Choosing N-representability conditions beyond P, Q and G: 7 electrons in 6 orbitals of the radical anion of fulminic acid with its C–N bond stretched to 1.70 Å

CHNO⁻, the radical anion of fulminic acid (SMILES C#[N+][O-]), with its C–N bond stretched from 1.26 to 1.70 Å. It lies in the xy plane. Bond lengths in Å: N–O 1.29. We keep 7 electrons in 6 atom-centred combinations of ROHF/cc-pVDZ orbitals of the doublet, and freeze the other 16. They are 1 = p(C→N), 2 = s(N), 3 = p(N), 4 = p(O), 5 = pz(C), 6 = pz(N).

H = Σ h_pq E_pq + ½ Σ (pq|rs)(E_pq E_rs − δ_qr E_ps), where E_pq = a_p†a_q + b_p†b_q, and a and b annihilate up and down electrons. Our bounds are for this finite model, defined by these rounded integrals, with h_pq = h_qp, (pq|rs) = (qp|rs) = (rs|pq) and all others zero. Repulsion integrals under 2 were replaced by their mean field. All energies are in millihartree.
h11 = −2071, h22 = −3522, h33 = −3069, h44 = −2383, h55 = −1867, h66 = −3025, h12 = −321, h13 = −72, h14 = −7, h23 = −73, h24 = 15, h34 = −124, h56 = −26
(11|11) = 659, (11|22) = 400, (11|33) = 348, (11|44) = 217, (11|55) = 523, (11|66) = 338, (22|22) = 823, (22|33) = 681, (22|44) = 313, (22|55) = 324, (22|66) = 674, (33|33) = 712, (33|44) = 359, (33|55) = 294, (33|66) = 623, (44|44) = 762, (44|55) = 225, (44|66) = 360, (55|55) = 524, (55|66) = 294, (66|66) = 679
(12|12) = 8, (13|13) = 7, (14|14) = 2, (15|15) = 36, (16|16) = 4, (23|23) = 116, (26|26) = 120, (34|34) = 5, (35|35) = 3, (36|36) = 34, (45|45) = 3, (46|46) = 2, (56|56) = 6
(11|12) = −16, (11|13) = 3, (11|14) = 8, (11|23) = 53, (11|24) = −6, (11|34) = −9, (11|56) = −5, (22|12) = 8, (22|13) = −11, (22|14) = 4, (22|23) = 43, (22|24) = −10, (22|34) = −12, (22|56) = −9, (33|12) = 11, (33|13) = −22, (33|14) = 3, (33|23) = 11, (33|24) = −6, (33|56) = −15, (44|12) = 6, (44|13) = −6, (44|14) = 4, (44|23) = 7, (44|34) = 5, (44|56) = −26, (55|12) = −16, (55|14) = 5, (55|23) = 34, (55|24) = −4, (55|34) = −7, (55|56) = −8, (66|12) = 10, (66|13) = −16, (66|14) = 3, (66|23) = 24, (66|24) = −7, (66|34) = −2, (66|56) = −14
(12|13) = 2, (12|56) = 3, (13|23) = 10, (13|56) = 2, (14|23) = 4, (15|16) = 4, (15|26) = 13, (15|35) = −2, (15|36) = 3, (15|45) = 2, (16|26) = 10, (23|24) = −8, (23|34) = −2, (23|56) = 3, (25|36) = 2, (26|35) = 2, (26|36) = −2, (26|45) = 2, (26|46) = −2, (45|46) = −2

How cheaply can we bound the energy E of the lowest doublet to within 0.7? The variational 2-RDM (two-electron reduced density matrix) lower bound, or bootstrap, is a semidefinite program. Its unknowns are the one- and two-body moments (expectation values), and it minimizes ⟨H⟩ under conditions that the true state meets. The moments that it finds, the minimizer, need not be those of any state. They can be taken real, and averaged over spin rotations and the changes of orbitals' signs that leave H unchanged. For an open shell, averaging over rotations makes the program smaller but the bound weaker. We start with the sum rules ⟨N⟩ = 7, ⟨E_pq N⟩ = 7⟨E_pq⟩ and ⟨S²⟩ = ¾, and with ⟨O†O⟩ ≥ 0 for every O that removes two electrons (the P condition), adds two (Q) or moves one (G). At each step we try further conditions, going on to larger ones, up to a limit, if none gains much. We shortlist them by their results, and from that list keep the cheapest that meets the target, or else the cheapest that gains at least three quarters as much as the best.

For orbital 1, say, α1 = a1†a1, β1 = b1†b1, α1′ = 1 − α1, n1 = E11, m1 = 2 − n1, q1 = n1 − 1, S1 is its spin, and z1 and s1 project on zero and single occupation. A configuration lists the number of electrons in each orbital. The upper bound comes from a trial state, here the lowest doublet eigenvector, at −11349.51. Its main configurations, with their weights rounded down, are 021211 23.0%, 111211 12.0%, 022111 11.3%, 112111 7.8%, 121111 6.3%, 120211 5.5%. Numbers are computed in floating point unless they are called proved. Proved bounds are rounded outwards. Unproved energies and gains can be off by 1 in their last digit, as we round them so that they add up. Working uses the printed numbers, an expectation value given without working uses the unrounded moments, and a 0 may be a small number rounded.

Step 1. P, Q and G give −11359.27, which leaves a gap of 9.76. We show a few of the moments, rounded, in units of 10⁻⁴. We mostly pick ones that differ a lot from the trial state's, or that a test below depends on.
moment | meaning | trial state | minimizer
z2 | s(N) empty | 258 | 296
m2q3 | holes in s(N) times excess electrons in p(N) | 1141 | 1251
S3·S4 | spin correlation of p(N) and p(O) | −566 | −729
S3·S6 | spin correlation of p(N) and pz(N) | 335 | 501
E34 | an electron from p(O) to p(N) | 5250 | 5366
E32² | a pair from s(N) to p(N) | −86 | −330
E12m2 | an electron from s(N) to p(C→N), times holes in s(N) | 1166 | 1110
Against the trial state, the minimizer changes the terms of H that move no electrons by −9.8. Among the others, it saves most on moving an electron from p(O) to p(N) (−3.5), then a pair from s(N) to p(N) (−2.8), then a pair from s(N) to pz(N) (−1.9).

To find the numbered tests, we scan thousands of simple inequalities at the minimizer, and pick a few that it breaks, favouring short ones with a large estimated gain.

Erdahl's T2 condition is ⟨O†O + OO†⟩ ≥ 0 for any sum O of products of a creator followed by two annihilators. The three-body terms cancel.
(1) This tests the amplitude for moving an electron from s(N) to p(C→N) with the T2 operators u = b2†a1a2, v = b1†a1a2 and w = b6†a2a6, writing (u,v) for ⟨u†v + vu†⟩.
(u,u) = ⟨α1α2β2′ + α1′α2′β2⟩ = ⟨½ m2 − z2 + ⅔ S1·S2⟩ = ½(3681) − 296 + ⅔(−2110) ≈ 138
(v,v) = ⟨α1β1′α2 + α1′β1α2′⟩ = ⟨½ s1 + ⅔ S1·S2⟩ = ½(4974) + ⅔(−2110) ≈ 1080
(w,w) = ⟨α2α6β6′ + α2′α6′β6⟩ = ⟨½ s6 + ⅔ S2·S6⟩ = ½(6960) + ⅔(226) ≈ 3631
(u,v) = ⟨−b1†b2α1 + b1†b2α2′⟩ = ⟨−½ E12n1 + ½ E12m2⟩ = −½(1941) + ½(1110) = −415.5
(u,w) = ⟨a1†b6†b2a6⟩ = ⟨⅙ E12 + ⅙ E12q6 + ⅓ E62E16⟩ = ⅙(6844) + ⅙(1042) + ⅓(−3579) ≈ 121
(v,w) = ⟨a1†b6†b1a6⟩ = ⟨−⅔ S1·S6⟩ = −⅔(−288) = 192
For O = 18u + 7v − w, (O,O) = 324(138) + 49(1080) + 3631 + 252(−415.5) − 36(121) − 14(192) = −10487, which is impossible. The trial state gives 8415. Mixing in 10487/18902 ≈ 55% of the trial state would repair it, so alone it can close at most that much of the gap.

(2) An odd number of electrons in p(C→N), s(N), p(N) and p(O) leaves a net spin. With Y = q1 − m2 + q3 − m4 + 1 and T = S1 + S2 + S3 + S4, Y + 2Tz is odd, so its square is at least 1, and averaging over rotations gives 3Y² + 4T² ≥ 3.
⟨Y²⟩ = ⟨3 + 2 q1 − m2 + 2 q3 − m4 − s1 + 2 z2 − s3 + 2 z4 − 2 q1m2 + 2 q1q3 − 2 q1m4 − 2 m2q3 + 2 m2m4 − 2 q3m4⟩ = 30000 + 2(−3876) − 3681 + 2(1514) − 4049 − 4974 + 2(296) − 5974 + 2(15) − 2(816) + 2(−1572) − 2(−1283) − 2(1251) + 2(1583) − 2(2772) = 130
⟨T²⟩ = ⟨¾ s1 + ¾ s2 + ¾ s3 + ¾ s4 + 2 S1·S2 + 2 S1·S3 + 2 S1·S4 + 2 S2·S3 + 2 S2·S4 + 2 S3·S4⟩ = ¾(4974) + ¾(3088) + ¾(5974) + ¾(4019) + 2(−2110) + 2(−583) + 2(207) + 2(0) + 2(43) + 2(−729) ≈ 7197
⟨3Y² + 4T² − 3⟩ = 3(130) + 4(7197) − 30000 = −822, which is impossible. The trial state gives 284. So alone it can close at most 822/1106 ≈ 74% of the gap.

T1 is like T2, but for products of three annihilators. T2′ extends T2 by letting each of its two squares add its own single annihilators, on any of the same orbitals, to O. Braces limit O to some orbitals. Three sets in braces give the orbitals for each of O's three factors. Doublet or quartet limits O to that spin. We can ask that a few orbitals have a positive reduced density matrix, with only the electron numbers and spins that the other orbitals can complete. Its higher moments are new unknowns, shared with any other condition on those orbitals.
A condition's cost is its number of Lagrange multipliers: one for an equation or inequality, and r(r + 1)/2 for each spin block with r rows, which makes 2034 for P, Q and G. Its least eigenvalue is that of its matrix at the current minimizer, in the moments' units, with a row for each distinct product of operators. Its gain is the rise in the bound when we add it and solve again. A density matrix has a row for each allowed state. Higher moments are chosen to make the least eigenvalue as large as possible, even where kept conditions share them.
To search for good orbitals for a type of condition, we estimate the gains of many choices, solve with up to three of the most promising, and list the best. Other candidates may just take the orbitals of a numbered test. In all we solve with 25 conditions, and list 11.
condition | cost | least eigenvalue | gain
(2) alone | 1 | – | 0.23
(1) alone | 1 | – | 0.23
density matrix of {1,2} | 15 | −4.8 | 0.10
T1 on {2,5,6} | 37 | −10 | 0.01
T2′ on {1,2} | 81 | −19 | 0.10
density matrix of {1,2,6} | 104 | −2.7 | 0.78
doublet T1 on {5,6}{5,6}{1,2,3,4} | 136 | −123 | 1.05
T1 on {1,4}{1,2,3}{2,3,4} | 181 | −38 | 0.48
T1 on {1,2,3,4} | 220 | −51 | 0.53
T2′ on {1,2}†{1,2}{5,6} | 336 | −36 | 0.46
doublet T1 on {5,6}{1,2,3}{1,2,3,4} | 465 | −71 | 1.65
We keep doublet T1 on {5,6}{1,2,3}{1,2,3,4}, and the gap falls to 8.11.

Step 2.
moment | meaning | trial state | minimizer
m4 | holes in p(O) | 3885 | 4049
q3 | excess electrons in p(N) | 1607 | 1531
S3·S4 | spin correlation of p(N) and p(O) | −566 | −725
S3·S6 | spin correlation of p(N) and pz(N) | 335 | 466
E34 | an electron from p(O) to p(N) | 5250 | 5366

(3) An odd number of electrons in p(C→N) and s(N) leaves a net spin. With Y = q1 − m2 + 2 q3 − 2 m4 + 2 and T = S1 + S2, Y + 2Tz is odd, so 3Y² + 4T² ≥ 3.
⟨Y²⟩ = ⟨9 + 4 q1 − 3 m2 + 8 q3 − 4 m4 − s1 + 2 z2 − 4 s3 + 8 z4 − 2 q1m2 + 4 q1q3 − 4 q1m4 − 4 m2q3 + 4 m2m4 − 8 q3m4⟩ = 7381
⟨T²⟩ = ⟨¾ s1 + ¾ s2 + 2 S1·S2⟩ = 1799
⟨3Y² + 4T² − 3⟩ = 3(7381) + 4(1799) − 30000 = −661, which is impossible. The trial state gives 477. So alone it can close at most 661/1138 ≈ 58% of the gap.

We solve with 24 conditions, and list 11.
condition | cost | least eigenvalue | gain
(3) alone | 1 | – | 0.06
density matrix of {1,2,6} | 104 | −2.0 | 0.44
doublet T1 on {5,6}{5,6}{1,2,3,4} | 136 | −99 | 0.63
T1 on {5,6}{5,6}{1,2,3,4,6} | 181 | −99 | 0.63
T1 on {1,2,3,4} | 220 | −53 | 0.51
density matrices of {1,2,3}, {1,2,5} and {1,2,6} | 312 | −2.0 | 0.60
doublet T1 on {5,6}{2,5,6}{1,3,4,5,6} | 465 | −99 | 0.68
T2′ on {1,2,5} | 606 | −21 | 0.14
density matrix of {1,2,3,4} | 846 | −1.8 | 1.87
T1 on {1,3,4,5,6} | 875 | −92 | 0.75
quartet T2 on {2,5,6}†{1,3,4,5,6}{2,3,4,5,6} | 1035 | −32 | 0.82
We keep the density matrix of {1,2,3,4}, and the gap falls to 6.24.

Step 3.
moment | meaning | trial state | minimizer
S3·S5 | spin correlation of p(N) and pz(C) | −377 | −535
S3·S6 | spin correlation of p(N) and pz(N) | 335 | 488
S5·S6 | spin correlation of pz(C) and pz(N) | −5144 | −5264
E32² | a pair from s(N) to p(N) | −86 | −174
E62² | a pair from s(N) to pz(N) | −140 | −201

(4) This tests the spins and occupations of p(N), pz(C) and pz(N) with the T2 operators u = b6†a5a6, v = b2†a2a5, w = b3†a3a5 and x = b4†a4a5.
(u,u) = ⟨α5α6β6′ + α5′α6′β6⟩ = ⟨½ s6 + ⅔ S5·S6⟩ = 44
(v,v) = ⟨α2β2′α5 + α2′β2α5′⟩ = ⟨½ m2 − z2 + ⅔ S2·S5⟩ = 1424
(w,w) = ⟨α3β3′α5 + α3′β3α5′⟩ = ⟨½ s3 + ⅔ S3·S5⟩ = 2707
(x,x) = ⟨α4β4′α5 + α4′β4α5′⟩ = ⟨½ m4 − z4 + ⅔ S4·S5⟩ = 1874
(u,v) = ⟨a2†b6†b2a6⟩ = ⟨−⅔ S2·S6⟩ = −147
(u,w) = ⟨a3†b6†b3a6⟩ = ⟨−⅔ S3·S6⟩ = −325
(u,x) = ⟨a4†b6†b4a6⟩ = ⟨−⅔ S4·S6⟩ = −79
(v,w) = ⟨−a2†b3†b2a3⟩ = ⟨⅔ S2·S3⟩ = −2
(v,x) = ⟨−a2†b4†b2a4⟩ = ⟨⅔ S2·S4⟩ = 53
(w,x) = ⟨−a3†b4†b3a4⟩ = ⟨⅔ S3·S4⟩ = −415
For O = 17u + 2v + 2w + x, (O,O) = 289(44) + 4(1424) + 4(2707) + 1874 + 68(−147) + 68(−325) + 34(−79) + 8(−2) + 4(53) + 4(−415) = −5132, which is impossible. The trial state gives 6223. So alone it can close at most 5132/11355 ≈ 45% of the gap.

We solve with 13 conditions, and list 8.
condition | cost | least eigenvalue | gain
(4) alone | 1 | – | 0.04
doublet T1 on {5,6}{5,6}{1,2,3,4,6} | 171 | −77 | 0.61
density matrices of {1,5,6}, {2,5,6}, {3,5,6} and {4,5,6} | 416 | −2.6 | 0.22
T2 on {2,3,4,6}†{5}{2,3,4,6} | 664 | −46 | 0.11
density matrix of {1,2,3,5} | 846 | −0.43 | 1.95
T1 on {1,3,4,5,6} | 875 | −76 | 0.61
quartet T2 on {2,5,6}†{1,3,4,5,6}{2,3,4,5,6} | 1035 | −17 | 0.34
T1 on {1,5,6}{2,5,6}{2,3,4,6} | 1126 | −78 | 1.04
We keep the density matrix of {1,2,3,5}, and the gap falls to 4.29.

Step 4.
moment | meaning | trial state | minimizer
S3·S5 | spin correlation of p(N) and pz(C) | −377 | −551
S3·S6 | spin correlation of p(N) and pz(N) | 335 | 507
S5·S6 | spin correlation of pz(C) and pz(N) | −5144 | −5279
E34 | an electron from p(O) to p(N) | 5250 | 5270
E64E36 | electrons from p(O) to pz(N) and from pz(N) to p(N) | −2673 | −2483
Against the trial state, the minimizer changes the terms of H that move no electrons by −7.1. Among the others, it saves most on moving an electron from p(O) to p(N) (−0.6), then a pair from s(N) to pz(N) (−0.3), then a pair from s(N) to p(N) (−0.3).

(5) This tests the spins and occupations of p(N), pz(C) and pz(N) with the T2 operators u = b5†a5a6, v = b3†a3a6, w = b2†a2a6 and x = b4†a4a6.
(u,u) = ⟨α5β5′α6 + α5′β5α6′⟩ = ⟨½ s5 + ⅔ S5·S6⟩ = 24
(v,v) = ⟨α3β3′α6 + α3′β3α6′⟩ = ⟨½ s3 + ⅔ S3·S6⟩ = 3402
(w,w) = ⟨α2β2′α6 + α2′β2α6′⟩ = ⟨½ m2 − z2 + ⅔ S2·S6⟩ = 1730
(x,x) = ⟨α4β4′α6 + α4′β4α6′⟩ = ⟨½ m4 − z4 + ⅔ S4·S6⟩ = 2003
(u,v) = ⟨−a3†b5†b3a5⟩ = ⟨⅔ S3·S5⟩ = −367
(u,w) = ⟨−a2†b5†b2a5⟩ = ⟨⅔ S2·S5⟩ = −134
(u,x) = ⟨−a4†b5†b4a5⟩ = ⟨⅔ S4·S5⟩ = −66
(v,w) = ⟨−a2†b3†b2a3⟩ = ⟨⅔ S2·S3⟩ = 5
(v,x) = ⟨−a3†b4†b3a4⟩ = ⟨⅔ S3·S4⟩ = −407
(w,x) = ⟨−a2†b4†b2a4⟩ = ⟨⅔ S2·S4⟩ = 36
For O = 17u + 2v + w + x, (O,O) = 289(24) + 4(3402) + 1730 + 2003 + 68(−367) + 34(−134) + 34(−66) + 4(5) + 4(−407) + 2(36) = −9015, which is impossible. The trial state gives 5453. So alone it can close at most 9015/14468 ≈ 62% of the gap.

(6) This tests the amplitude for moving an electron from p(O) to p(N) with the T2 operators u = E36a5, v = E46a5, w = E35a6 and x = E45a6.
(u,u) = ⟨½ − ½ q3q5 − ½ q3q6 + ½ q5q6 − 2 S3·S6⟩ = 2542
(v,v) = ⟨½ − ½ q5 − ½ q6 + ½ m4q5 + ½ m4q6 + ½ q5q6 − 2 S4·S6⟩ = 3327
(w,w) = ⟨½ − ½ q3q5 − ½ q3q6 + ½ q5q6 − 2 S3·S5⟩ = 4658
(x,x) = ⟨½ − ½ q5 − ½ q6 + ½ m4q5 + ½ m4q6 + ½ q5q6 − 2 S4·S5⟩ = 3750
(u,v) = ⟨½ E34 − ½ E34q5 + E64E36⟩ = 527
(u,w) = ⟨−¼ + ¼ q3q5 + ¼ q3q6 − ¼ q5q6 + S3·S5 + S3·S6 − S5·S6⟩ = 3456
(u,x) = ⟨−½ E34 − ½ E54E35 − ½ E64E36⟩ = −6
(v,w) = ⟨−½ E34 − ½ E54E35 − ½ E64E36⟩ = −6
(v,x) = ⟨−¼ + ¼ q5 + ¼ q6 − ¼ m4q5 − ¼ m4q6 − ¼ q5q6 + S4·S5 + S4·S6 − S5·S6⟩ = 3516
(w,x) = ⟨½ E34 − ½ E34q6 + E54E35⟩ = −517
For O = 6u − 5v − 4w + 4x, (O,O) = 36(2542) + 25(3327) + 16(4658) + 16(3750) − 60(527) − 48(3456) + 48(−6) + 40(−6) − 40(3516) − 32(−517) = −12917, which is impossible. The trial state gives 6665. So alone it can close at most 12917/19582 ≈ 66% of the gap.

We solve with 12 conditions, and list 9.
condition | cost | least eigenvalue | gain
(5) alone | 1 | – | 0.14
(6) alone | 1 | – | 0.11
(6) with any coefficients | 10 | −139 | 0.11
doublet T1 on {5}{5,6}{1,2,3,4} | 78 | −86 | 0.52
T1 on {5}{5,6}{1,2,3,4} | 88 | −86 | 0.52
density matrices of {1,2,6}, {1,3,6}, {2,5,6} and {3,5,6} | 416 | −4.1 | 0.35
density matrix of {1,3,5,6} | 846 | −2.0 | 2.40
T1 on {1,3,4,5,6} | 875 | −75 | 0.39
T1 on {1,5,6}{2,5,6}{2,3,4,6} | 1126 | −89 | 0.73
We keep the density matrix of {1,3,5,6}, and the gap falls to 1.89.

Step 5.
moment | meaning | trial state | minimizer
S3·S5 | spin correlation of p(N) and pz(C) | −377 | −506
S3·S6 | spin correlation of p(N) and pz(N) | 335 | 434
S4·S5 | spin correlation of p(O) and pz(C) | −79 | −120
E34 | an electron from p(O) to p(N) | 5250 | 5282
E62² | a pair from s(N) to pz(N) | −140 | −174

We solve with 19 conditions, and list 12.
condition | cost | least eigenvalue | gain
T1 on {1,2,5,6} | 220 | −5.3 | 0.03
T1 on {5}{2,5,6}{1,3,4,5,6} | 238 | −28 | 0.08
doublet T1 on {5}{1,2,5,6}{1,2,3,4,6} | 351 | −28 | 0.13
density matrices of {1,2,6}, {1,4,5}, {1,4,6} and {2,3,6} | 416 | 0 | 0.02
density matrix of {1,2,5,6} | 846 | −0.47 | 0.57
T1 on {1,5,6}{2,5,6}{2,3,4,6} | 1126 | −35 | 0.18
doublet T1 | 2485 | −39 | 0.41
all of T1 | 2695 | −39 | 0.41
T2 on {1,2,3,4,5,6}†{5,6}{1,2,5,6} | 3093 | −32 | 0.13
T2 on {2,3,4,5,6}†{2,5,6}{1,2,3,5,6} | 6600 | −28 | 0.08
T2′ on {1,2,3,4}†{1,2,3,5,6}{1,2,4,5,6} | 12856 | −34 | 0.26
T2′ on {1,2,3,4,6}†{2,3,4,5,6}{1,2,3,4,5,6} | 20428 | −45 | 1.08
We keep T2′ on {1,2,3,4,6}†{2,3,4,5,6}{1,2,3,4,5,6}, and the gap falls to 0.81.

We stop here, as the conditions have grown too costly.

These five additions cost 23431, and fall short of the target. Leaving out each addition in turn would lose 0.00, 0.17, 0.65, 0.61 and 1.08. For comparison, P, Q and G would leave 5.44 with all of T1 at a cost of 2695, or 0.99 with all of T2′ at a cost of 30201.

For the member of the multiplet with Sz = S, which S₊ annihilates, instead of the average over rotations, P, Q and G alone would cost 5772 and leave an energy gap of 5.17.

For the conditions that we kept, the Lagrange multipliers write H as a constant plus terms with nonnegative expectation values (a sum-of-squares certificate, too long to print). Rounding them and the trial state, checking in exact arithmetic and rounding the result outwards proves −11350.33 ≤ E ≤ −11349.51.
Evaluating the certificate in the trial state shows where the remaining gap is, rounded so as to add up: 0.06 in Q, 0.05 in G, 0.04 in the density matrix of {1,2,3,4}, 0.12 in the density matrix of {1,2,3,5}, 0.10 in the density matrix of {1,3,5,6} and 0.44 in T2′ on {1,2,3,4,6}†{2,3,4,5,6}{1,2,3,4,5,6}. The other conditions have under 0.01 each.